Two fermions and an impurity in a one-dimensional trap

Two identical fermions A of mass 1 and an atom B of mass 3 move on a continuous line, each in a harmonic trap with ħ = ω = 1. Pairs repel by gδ(x − x′), with g(AB) = 1. E is the third level of odd parity of the internal motion, without the centre of mass's ½.

Bounds are rounded outwards (lower ones down, upper ones up). Gaps come from the printed numbers.

In mass-scaled coordinates this is a plane oscillator, where a pair of reduced mass μ makes a δ line of strength γ = g√μ: 1√(3/4) = 0.86603 for AB. Each ordering fills a wedge of angle φ, with cos²φ = (1/2) × (3/4)/1² = 3/8 (52.24°) for AAB and cos²φ = (3/4) × (3/4)/3² = 1/16 (75.52°) for ABA. Free levels are 2, 4, 4, 6, 6, 6, 8, 8, …, and hard cores on all three pairs give 3 + 180°/75.52° in ABA, so 4 ≤ E ≤ 5.384.

In the free states with (2, 1) and (0, 3) quanta along and across AA, √π V = 2 × 0.86603 × [[0.2686, 0.2283], [0.2283, 0.3760]] ≈ [[0.465, 0.395], [0.395, 0.651]], with eigenvalues 0.152 and 0.964, so first order estimates 4 + 0.964/√π = 4.544.

Weinstein weakens each line by letting it act on only n Hermite modes. With G their free resolvent, each negative eigenvalue of 1/γ + G(ε) is a level lifted above ε. Take ε = 4.13 and the mode x exp(−x²/2), which leaves 2.63 for the motion across. On one line G = Γ(−1.065)/2Γ(−0.565) = −2.0879. Between lines whose directions differ by θ, √π G = Σⱼ C(2j, j) 4⁻ʲ cos²ʲ⁻¹θ (cos²θ − 2j sin²θ)/(2j + 2 − ε):
AB and the other AB, θ = 180° − 75.52°: −√(1/16) × [−1/2.13 + (29/32)/0.13 − (177/2048)/1.87 − 0.00679/3.87 − 0.000497/5.87 + …], so the whole series gives G = −0.9103.
On the normalized difference of the AB modes, 1/γ + G = 1.1547 − 2.0879 + 0.9103 ≈ −0.023. Of three free levels under 4.13, two can stay, so E ≥ 4.13. At 4.18, 0.318 lifts zero of three, too few.

Rayleigh–Ritz with polynomials in each wedge's polar coordinates gives upper bounds. Gaps are relative to the shift from 4, about 0.415.
n | trial functions | lower | upper | gap | time
1 | hard cores | 4.13 | 5.39 | 304% | 20 ms
2 | 12 | 4.41 | 4.80 | 94% | 30 ms
4 | 40 | 4.415383 | 4.415459 | 0.018% | 30 ms
8 | 84 | 4.4154247 | 4.4154316 | 0.0017% | 40 ms
16 | 180 | 4.4154304 | 4.4154315 | 0.00027% | 60 ms
32 | 288 | 4.41543128 | 4.41543147 | 4.6×10⁻⁵% | 0.12 s
So 4.41543128 ≤ E ≤ 4.41543147.

The same methods enclose the other low levels of this symmetry.
level | free | bounds (lower at n = 8) | all cores hard
lowest | 2 | [2.466278, 2.466281] | 1 + 180°/75.52° ≈ 3.383 in ABA
second | 4 | [4.079104, 4.079105] | 1 + 180°/52.24° ≈ 4.446 in AAB
fourth | 6 | [6.067263, 6.067265] | 3 + 180°/52.24° ≈ 6.446 in AAB
fifth | 6 | [6.365002, 6.365013] | 5 + 180°/75.52° ≈ 7.383 in ABA
sixth | 6 | [6.452047, 6.452050] | 1 + 360°/52.24° ≈ 7.891 in AAB

Scaling all couplings:
g(AB) | lower at n = 16 | upper
0.1 | 4.0528478 | 4.0528479
0.5 | 4.2362581 | 4.2362584
2 | 4.6634966 | 4.6635014
10 | 5.183381 | 5.183407